Spectral gap of a quantum graph with twelve vertices and 20 wires

The wires are AB, CI, DG, FG, HI, HL of length 1; BC, DF, EI, HJ of length 2; AD, AJ, BE, CG, EH, FI, FL, GK, JK, KL of length 3. The Hamiltonian is −d²/dx², with ψ continuous and outgoing slopes that add up to zero at each vertex, so λ₁ = 0. Bound the gap λ₂. Does deleting a wire raise it or lower it?

Bounds are rounded outwards (lower ones down, upper ones up). Percentages and ratios come from the printed bounds.

No single cut disconnects the graph, so rearrangement compares it with a ring of the same length 44: λ₂ ≥ π²/484 ≥ 0.0203.

From above, take ψ linear on each wire, with A = −5, B = −8, C = −5, D = 3, E = −9, F = 4, G = 4, H = −1, I = −4, J = 2, K = 10, L = 4.

wire | ℓ | ∫ψ′² | ∫ψ | ∫ψ²
AB | 1 | 9 | −13/2 | 43
AD | 3 | 64/3 | −3 | 19
AJ | 3 | 49/3 | −9/2 | 19
BC | 2 | 9/2 | −13 | 86
BE | 3 | 1/3 | −51/2 | 217
CG | 3 | 27 | −3/2 | 21
CI | 1 | 1 | −9/2 | 61/3
DF | 2 | 1/2 | 7 | 74/3
DG | 1 | 1 | 7/2 | 37/3
EH | 3 | 64/3 | −15 | 91
EI | 2 | 25/2 | −13 | 266/3
FG | 1 | 0 | 4 | 16
FI | 3 | 64/3 | 0 | 16
FL | 3 | 0 | 12 | 48
GK | 3 | 12 | 21 | 156
HI | 1 | 9 | −5/2 | 7
HJ | 2 | 9/2 | 1 | 2
HL | 1 | 25 | 3/2 | 13/3
JK | 3 | 64/3 | 18 | 124
KL | 3 | 12 | 21 | 156
all | 44 | 220 | 0 | 3514/3

Its mean is zero, so λ₂ ≤ 220/(3514/3) = 330/1757 ≤ 0.1879.

On all such functions, ∫ψ′² − 0.18∫ψ² has the diagonal (1.247, 1.473, 1.473, 1.473, 0.6867, 1.627, 2.187, 2.413, 2.413, 0.6867, 0.46, 1.247) and the off-diagonals −1.03 for ℓ = 1, −0.56 for ℓ = 2 and −0.4233 for ℓ = 3. Of its pivots 1.25, 0.622, 0.969, 1.03, 0.122, 1.01, −8.70, 2.10, 1.91, 0.475, 0.176, 0.379, one is negative, so these functions' gap exceeds 0.18. The rest of a general ψ vanishes at the vertices, adds its energy without a cross term, and costs at least π²/9. By Cauchy–Schwarz, 1/λ₂ ≤ 1/0.18 + 9/π², so λ₂ ≥ 0.1546. Dividing the wires into equal elements, the same two arguments give:

length | nodes | lower | upper | width/upper | time
1 | 36 | 0.1680 | 0.1710 | 1.8% | 2 ms
1/2 | 80 | 0.16846 | 0.16919 | 0.43% | 4 ms
1/4 | 168 | 0.16855 | 0.16874 | 0.11% | 20 ms
1/8 | 344 | 0.168582 | 0.168628 | 0.027% | 0.1 s

On a wire of length ℓ, a solution of energy k² is fixed by its end values, which allows an exact count. The number of levels below k² is Σ⌊kℓ/π⌋ plus the number of negative Gaussian pivots of the vertex matrix with diagonal Σ cot kℓ and off-diagonals −1/sin kℓ.

Here every kℓ is below π, so only the pivots count.

k | pivots, A to L | count
0.41059 | 3.00, 1.49, 2.33, 2.40, 0.084, −0.451, 445, 5.03, 4.42, 1.07, 0.274, 0.0015 | 1
0.4106 | 3.00, 1.49, 2.33, 2.40, 0.084, −0.469, 430, 5.03, 4.42, 1.07, 0.274, −0.00054 | 2

The count alone gives 0.1685841 ≤ λ₂ ≤ 0.1685924, and its lower bound is 8.3 times the first one.

Deleting a wire removes both a connection and some length. The same count is repeated for each wire.

deleted | trial ψ at its vertices | new λ₂ ≥ | new λ₂ ≤ | change of midpoint
CG | −5, 4 | 0.14306 | 0.14308 | −15%
AD | −5, 3 | 0.13516 | 0.13517 | −20%
EH | −9, −1 | 0.15700 | 0.15701 | −6.9%
FI | 4, −4 | 0.14666 | 0.14667 | −13%
JK | 2, 10 | 0.14338 | 0.14339 | −15%
AJ | −5, 2 | 0.13523 | 0.13525 | −20%
GK | 4, 10 | 0.13217 | 0.13218 | −22%
KL | 10, 4 | 0.16210 | 0.16211 | −3.8%
EI | −9, −4 | 0.15783 | 0.15784 | −6.4%
HL | −1, 4 | 0.10707 | 0.10708 | −36%
AB | −5, −8 | 0.11124 | 0.11125 | −34%
BC | −8, −5 | 0.16030 | 0.16031 | −4.9%
HI | −1, −4 | 0.13576 | 0.13577 | −19%
HJ | −1, 2 | 0.13570 | 0.13571 | −20%
BE | −8, −9 | 0.18312 | 0.18313 | +8.6%
CI | −5, −4 | 0.15517 | 0.15518 | −8.0%
DF | 3, 4 | 0.16922 | 0.16923 | +0.38%
DG | 3, 4 | 0.16164 | 0.16165 | −4.1%
FG | 4, 4 | 0.16848 | 0.16849 | −0.06%
FL | 4, 4 | 0.16238 | 0.16239 | −3.7%

Among these, the largest rise is 8.6%, for BE, and the largest fall is 36%, for HL.